Two qubits with antisymmetric exchange, and two modes with bond coupling

With Pauli matrices X, Y, Z and untruncated oscillators a and b, in units of a's quantum,
H = 0.5(Z₁ + Z₂) − 0.5(X₁Z₂ − Z₁X₂) + a†a + 0.5b†b + 0.25(X₁Z₂ − Z₁X₂)(a + a†) + 0.15(X₁Z₂ − Z₁X₂)(b + b†).
Bound the ground energy E from below, by sums of squares and by constraints on the ground state's moments.

Bounds are rounded outwards (lower ones down, upper ones up). Gaps and percentages come from the printed numbers.

H is real. A Ritz state with up to 10 quanta gives E ≤ −1.70549296, which is S ≈ 0.291 below the uncoupled level at −1.414. Dropping the squares A†A with A = 0.25(X₁Z₂ − Z₁X₂) + a and 0.5A†A with A = 0.3(X₁Z₂ − Z₁X₂) + b leaves −0.215 + 0.5(Z₁ + Z₂) − 0.5(X₁Z₂ − Z₁X₂) + 0.215Y₁Y₂, so E ≥ −1.7548, a gap of 0.17 S.

Any other squares A†A may be dropped too, if what remains acts on the qubits alone. Letting A combine a, a†, b, b† and qubit operators of the same symmetry gives −1.7070, closing 97% of that gap. No single further pair of terms, a Pauli operator times a lowering and a raising operator, gains much.

Allowing every A that is linear in the oscillators is the same as minimizing ⟨H⟩ over moments of degree 2 with all ⟨A†A⟩ ≥ 0, and gives −1.70549335. An eigenstate also has ⟨[H, O]⟩ = 0.
A ground state has ⟨O†[H, O]⟩ ≥ 0 as well, since O cannot lower its energy. The cases that limit the fourth moments are
O = a²: ⟨0.5(X₁Z₂a†²a − Z₁X₂a†²a) + 2a†²a²⟩ ≤ 0.
O = ab: ⟨0.15(X₁Z₂a†b†a − Z₁X₂a†b†a) + 0.25(X₁Z₂a†b†b − Z₁X₂a†b†b) + 1.5a†b†ab⟩ ≤ 0.
O = b²: ⟨0.3(X₁Z₂b†²b − Z₁X₂b†²b) + b†²b²⟩ ≤ 0.

In the table O runs over the products whose commutator fits the degree, and ⟨Oᵢ†[H, Oⱼ]⟩ is a positive matrix. A row keeps the bound from a subset of its constraints if that came out higher.
constraints | moments | lower bound | gap/S | time
degree 2: squares | 125 | −1.70549335 | 1.3e-6 | 30 ms
and [H, O] | 125 | −1.70549304 | 2.7e-7 | 40 ms
and O†[H, O] | 125 | −1.70549304* | 2.7e-7 | 0.1 s
degree 4: squares alone | 571 | −1.70549335 | 1.3e-6 | 0.4 s
and O†[H, O] for O = a², ab, b² | 571 | −1.70549303 | 2.4e-7 | 0.6 s
and [H, O] | 571 | −1.70549298 | 6.9e-8 | 0.7 s
and O†[H, O] | 571 | −1.70549297* | 3.4e-8 | 2 s
*Proved, but the solver was too inaccurate to tell whether these constraints give more.
Squares of degree 4 alone gain nothing, as their quartic terms cannot cancel. The solver's residuals are bounded with the ground state's ‖aᵏψ‖ ≤ 0.5ᵏ and ‖bᵏψ‖ ≤ 0.6ᵏ, which follow from taking those powers for O. Maximizing ⟨H⟩ under the last row's constraints gives E ≤ −1.7054929 with no trial state.

With ⟨H⟩ held below the Ritz bound, the sixth row encloses these moments of the equal mixture of ground states:
moment | first row's optimum (uncertified) | proved
⟨Z₁⟩ | −0.523 | [−0.5230, −0.5229]
⟨Z₂⟩ | −0.523 | [−0.5230, −0.5229]
⟨X₁Z₂⟩ | 0.844 | [0.8436, 0.8437]
⟨Z₁X₂⟩ | −0.844 | [−0.8437, −0.8436]
⟨X₁Z₂a⟩ | −0.383 | [−0.3833, −0.3832]
⟨Z₁X₂a⟩ | 0.383 | [0.3832, 0.3833]
⟨X₁Z₂b⟩ | −0.448 | [−0.4476, −0.4474]
⟨Z₁X₂b⟩ | 0.448 | [0.4474, 0.4476]
⟨a²⟩ | 0.192 | [0.1916, 0.1917]